Weighted clusters for the mixed-field Ising antiferromagnet on the pendant-spin NiAs net, J = (1, 1, 1), g = 3, h = 1.5

Spins 1/2 with Pauli matrices X, Y, Z sit on the infinite NiAs net with one extra site hanging from every site. Its 3D cell has eight sites (A1, A2, B1, B2, C1, C2, D1, D2), and B1(−1,0,0) is B1 shifted by (−1,0,0) cells. Each cell's 16 bonds form three symmetry classes:
class 1, J₁ = 1: A1–B1, A1–B1(−1,0,0), A1–B1(0,1,0), A1–B2, A1–B2(1,0,0), A1–B2(0,−1,0), A2–B1, A2–B1(−1,0,0), A2–B1(0,1,0), A2–B2(0,0,1), A2–B2(1,0,1), A2–B2(0,−1,1) (making a connected net)
class 2, J₂ = 1: A1–C2, A2–C1 (to the pendant sites, making dimers)
class 3, J₃ = 1: B1–D2, B2–D1 (to the pendant sites, making dimers)
H = Σ J ZᵢZⱼ − h Σ Xᵢ − g Σ Zᵢ counts each bond once, with g = 3 and h = 1.5. Bound the ground-state energy per site, e.

Bounds are rounded outwards (lower ones down, upper ones up). Gaps and percentages come from the printed numbers.

Let z₁, z₂, z₃ be the means of ⟨ZZ⟩ over each class, x(A), x(B), x(C), x(D) those of ⟨X⟩ over each letter's sites and m(A), m(B), m(C), m(D) those of ⟨Z⟩ over each letter's sites. Then e = 1.5 z₁ + 0.25 z₂ + 0.25 z₃ − 0.375 x(A) − 0.375 x(B) − 0.375 x(C) − 0.375 x(D) − 0.75 m(A) − 0.75 m(B) − 0.75 m(C) − 0.75 m(D). A site's X term anticommutes with its half of its bonds plus its Z term, of norm 6.5 at an A site, 6.5 at a B site, 3.5 at a C site and 3.5 at a D site. Their squares add, so e ≥ −(1/4)√(1.5² + 6.5²) − (1/4)√(1.5² + 6.5²) − (1/4)√(1.5² + 3.5²) − (1/4)√(1.5² + 3.5²) ≥ −5.2394.

Any state bounds e from above. These repeat a unit along the given cell vectors, perhaps with commuting or disjoint gates on top, so that interval arithmetic can evaluate them on the infinite lattice.
optimized unit | repeated by | e ≤
eight unentangled spins | (1,0,0) (0,1,0) (0,0,1) | −3.2977
eight spins with 16 commuting gates exp(−iθSᶻSᶻ), one a bond, in local axes | (1,0,0) (0,1,0) (0,0,1) | −3.2986
one 16-site cluster | (1,2,0) (1,1,−1) (1,0,0) | −3.2984
one 16-site cluster joined by two 4-site gates | (1,2,0) (1,0,0) (0,0,1) | −3.2985

For Anderson's cluster bound, spread one cell's total couplings, 12 for z₁, 2 for z₂, 2 for z₃, −3 for x(A), −3 for x(B), −3 for x(C), −3 for x(D), −6 for m(A), −6 for m(B), −6 for m(C) and −6 for m(D), over the matching terms in a cluster, to make an operator W. Averaged over its symmetry copies, ⟨W⟩ = 8e in the ground state, so e ≥ λ/8 for its lowest eigenvalue λ. The weights can be tuned, and other terms added with weights that cancel over equivalent places, since neither changes that average. These are four of 19 clusters tried with tuned weights, each the best trade-off of bound and simplicity in its size range:
I, a class-1 bond with three of its twelve neighbours: A1, B1, A2, C2, D2
II, a class-1 square with three of its 19 neighbours and one further site: A1, B1, A2, B1(−1,0,0), B1(0,1,0), D2(0,1,0), C1, C2
III, a class-1 square with six of its 20 neighbours: A1, B1, A1(1,0,0), B2(1,0,0), A1(0,−1,0), A1(1,1,0), D2, D1(1,0,0), C2, C2(1,0,0)
IV, a class-1 bond with nine of its twelve neighbours and one further site: A1, B1, A2, C2, D2, B1(−1,0,0), B1(0,1,0), B2(1,0,0), B2(0,−1,0), A1(1,0,0), A1(0,−1,0), A2(0,0,−1)

The table has certified lower bounds on e, with the number of free weights in brackets. The gap is from a row's best bound to the best trial state's energy, relative to that energy's magnitude, 3.2986.
cluster | sites | bonds by class | equal weights | tuned weights | added pair terms | added three-site terms | gap | seconds
I | 5 | 2+1+1 | −3.3312 | −3.3272 (3) | −3.3272 (13) | −3.3272 (35) | 0.87% | 0.1
II | 8 | 6+2+1 | −3.3079 | −3.3026 (3) | −3.3024 (17) | −3.3024 (97) | 0.12% | 0.8
III | 10 | 6+2+2 | −3.3560 | −3.3007 (3) | −3.3005 (22) | −3.3004 (114) | 0.055% | 3
IV | 12 | 14+1+1 | −3.3774 | −3.2994 (17) | not run | not run | 0.024% | 7
On IV, tuned weights close 99% of the gap from −3.3774.

Number the sites of II from 1 to 8. Each row's terms share its weight evenly.
for | terms | equal weight | mean in a ground state of that W | tuned weight
z₁ | 1–2, 1–4, 2–3, 3–4 | 8 | −0.865 | 7.2
z₁ | 1–5, 3–5 | 4 | −0.927 | 4.8
z₂ | 1–8, 3–7 | 2 | 0.441 | 2
z₃ | 5–6 | 2 | −0.555 | 2
x(A) | 1, 3 | −3 | 0.252 | −3
x(B) | 2, 4 | −2 | 0.429 | −1.8
x(B) | 5 | −1 | 0.282 | −1.2
x(C) | 7, 8 | −3 | 0.547 | −3
x(D) | 6 | −3 | 0.405 | −3
m(A) | 1, 3 | −6 | 0.583 | −6
m(B) | 2, 4 | −4 | −0.485 | −2.6
m(B) | 5 | −2 | −0.563 | −3.4
m(C) | 7, 8 | −6 | 0.830 | −6
m(D) | 6 | −6 | 0.907 | −6
Equal weights let z₁ be −0.927 on 1–5 but −0.865 on the equivalent 1–2. Tuning gives these two terms the weights 2.4 and 1.8, and both means become −0.901 in a mixture of the tuned W's lowest states. With these rounded weights, interval Cholesky factorization proves W ≥ −26.4208, so e ≥ −3.3026.

The best lower bound is the table's entry for IV with tuned weights, whose certificate isn't printed. So −3.2994 ≤ e ≤ −3.2986.

Retuning cluster III, without added terms, at other values of g gives these bounds, beside some of its uncertified means:
g | e ≥ | m(A) | m(B) | m(C) | m(D)
0 | −2.4897 | 0.00 | 0.00 | 0.00 | 0.00
1 | −2.5912 | 0.10 | −0.08 | 0.37 | 0.44
2 | −2.8867 | 0.12 | −0.10 | 0.71 | 0.75
4 | −3.7709 | 0.23 | −0.12 | 0.92 | 0.93
5 | −4.2828 | 0.29 | −0.04 | 0.95 | 0.95
7 | −5.5757 | 0.60 | 0.55 | 0.97 | 0.97
Used as a trial state at another g, the original ground state has energy e + (−0.25 m(A) − 0.25 m(B) − 0.25 m(C) − 0.25 m(D))(g − 3), which can't be below that row's bound. Since e ≤ −3.2986, g = 4 gives 0.25 m(A) + 0.25 m(B) + 0.25 m(C) + 0.25 m(D) ≤ (−3.7709 + 3.2986)/(−1) ≤ 0.473 and g = 2 gives 0.25 m(A) + 0.25 m(B) + 0.25 m(C) + 0.25 m(D) ≥ (−2.8867 + 3.2986)/1 ≥ 0.411.